⁵³Fe in the s1/2–d3/2–f7/2 shell model with a surface delta force, spin 3/2

⁵³Fe is modelled as twelve protons and 13 neutrons outside an inert ²⁸Si core, in the finite basis of the orbits 1s1/2, 0d3/2 and 0f7/2 at ε = 0, 1.3 and 3.6 MeV. They interact only through the surface delta force −4πA δ(Ω₁₂), with all radial integrals set to 1 and A = 1.2 MeV for pairs of isospin 0 and 0.7 MeV for isospin 1. Bound E, the lowest of the 25 levels with spin I = 3/2 and either parity.

Bounds are rounded outwards (lower ones down, upper ones up). Gaps come from the printed numbers.

Some diagonal elements of the interaction V, in MeV:
d3/2–d3/2, J = 0…3: −1.40, −1.44, −0.28, −1.44
d3/2–f7/2, J = 2…5: −4.11, −1.37, −0.91, −1.75 (T = 0) and 0, −0.27, 0, −0.85 (T = 1)
f7/2–f7/2, J = 0…7: −2.80, −2.51, −0.67, −1.18, −0.33, −1.13, −0.16, −1.96
Between J = 0 pairs in s1/2, d3/2, f7/2, V ≈ [−0.70, −0.99, −1.40; −0.99, −1.40, −1.98; −1.40, −1.98, −2.80].

Average over all determinants of protons (s1/2)² (d3/2)⁴ (f7/2)⁶, neutrons (s1/2)² (d3/2)⁴ (f7/2)⁷. Pair counts times means of the unrounded V, isospin 0 then 1, are 3·(−1.2000) + 3·(−0.7000) for s1/2–s1/2, 8·(−1.8000) + 24·(−0.3500) for s1/2–d3/2, 13·(−1.8000) + 39·(−0.3500) for s1/2–f7/2, 10·(−1.4400) + 18·(−0.4667) for d3/2–d3/2, 26·(−1.8000) + 78·(−0.3500) for d3/2–f7/2 and 23.625·(−1.6000) + 54.375·(−0.4000) for f7/2–f7/2. With Σε = 57.2, this centroid, taken without regard to spin, is −164.80.

H is the sum over 300 pairs of V + (ε₁ + ε₂)/24, whose lowest eigenvalues, with their (J, T), are at least −5.267 (1⁺, 0), −4.701 (0⁺, 1), −3.911 (2⁻, 0), −3.037 (4⁻, 0) and −2.220 (3⁻, 0). So E ≥ 300·(−5.267) ≥ −1580.10. By Sasaki's bound one pair state holds at most (25 − 1)/2 = 12 pairs, so filling the multiplets gives E ≥ 36·(−5.267) + 36·(−4.701) + 60·(−3.911) + 108·(−3.037) + 60·(−2.220) ≥ −1054.71.

Minimizing ⟨H⟩ over two-body density matrices that obey necessary conditions gives a lower bound. Coupled to good angular momentum, the matrix has 47 entries, with ⟨I²⟩ = 15/4 (which fixes the spin only on average) and ⟨T²⟩ ≥ 3/4. D, Q and G require ⟨O†O⟩ ≥ 0 for O = aa, a†a† and a†a, and T1 and T2 require ⟨O†O + OO†⟩ ≥ 0 for a†a†a† and a†a†a, in blocks labelled by the rank, parity and isospin of O. Where a row's optimum clearly violates a block not yet imposed, one is named.
conditions | blocks, largest size | E ≥ | gap | violated eigenvalue | time
D | 18, 4 | −1021.27 | 25466% | G(1⁺, 0): −38 | 20 ms
DQ | 36, 4 | −172.97 | 144% | G(1⁺, 0): −0.050 | 30 ms
DG | 42, 5 | −181.10 | 387% | Q(3⁻, 0): −0.23 | 40 ms
DQG | 60, 5 | −171.86 | 111% | T2(3/2⁻, 1/2): −0.025 | 40 ms
+T1 | 93, 13 | −171.86 | 111% | T2(3/2⁻, 1/2): −0.025 | 90 ms
+T2 | 132, 38 | −171.43 | 98% | – | 0.7 s
From above, diagonalization in the better parity sector (72 states, 70 ms) gives −168.15. So −171.43 ≤ E ≤ −168.15 MeV, with the lower bound from the +T2 row, whose own certificate isn't printed. Gaps to that upper bound are shares of 3.35 MeV, the trial state's gain below the centroid.

In the trial state, the DQG certificate's squares make up its gap of 3.71 MeV (G 77%, Q 23%). Of its 24 G blocks, these matter most. Listed, from unrounded values, are the lowest eigenvalue at the DQ optimum, the MeV lost if the block is dropped, its squares' value in the trial state, and the main transitions in its leading square.
block | eigenvalue | loss | value | transitions
(1⁺, 0) | −0.05 | 0.33 | 1.64 | 75% d3/2→d3/2, 8% f7/2→f7/2, 7% s1/2→s1/2
(3⁺, 0) | −0.01 | 0.19 | 0.62 | 89% f7/2→f7/2, 11% d3/2→d3/2
(3⁻, 0) | −0.03 | 0.076 | 0.16 | 71% f7/2→s1/2, 21% s1/2→f7/2, 5% f7/2→d3/2
(5⁺, 0) | 0.004 | 0.013 | 0.17 | 100% f7/2→f7/2

The orbits' occupations (uncertified), and the number of pairs in the fullest J = 0 isotriplet:
optimum | s1/2 | d3/2 | f7/2 | pairs
DQ | 3.81 | 7.53 | 13.66 | 3.80
DQG | 3.84 | 7.58 | 13.58 | 3.69
+T1 | 3.84 | 7.58 | 13.58 | 3.69
+T2 | 3.84 | 7.56 | 13.59 | 3.56
diagonalization | 3.90 | 6.84 | 14.26 | 3.05

The lowest level of each of these spins, with the same H, has these two lower bounds and upper bound:
I | DQG | +T2 | E ≤
1/2 | −171.82 | −171.31 | −167.15
3/2 | −171.86 | −171.43 | −168.15
5/2 | −171.86 | −171.38 | −167.06
7/2 | −171.69 | −171.16 | −169.52
9/2 | −171.31 | −170.70 | −167.05
11/2 | −170.64 | −170.07 | −165.72
13/2 | −169.68 | −169.26 | −165.26
These figures can't order I = 1/2, 3/2, 5/2, 9/2 or 11/2 against I = 7/2. Above the I = 7/2 level, I = 13/2 lies at 0.26 to 5.90 MeV.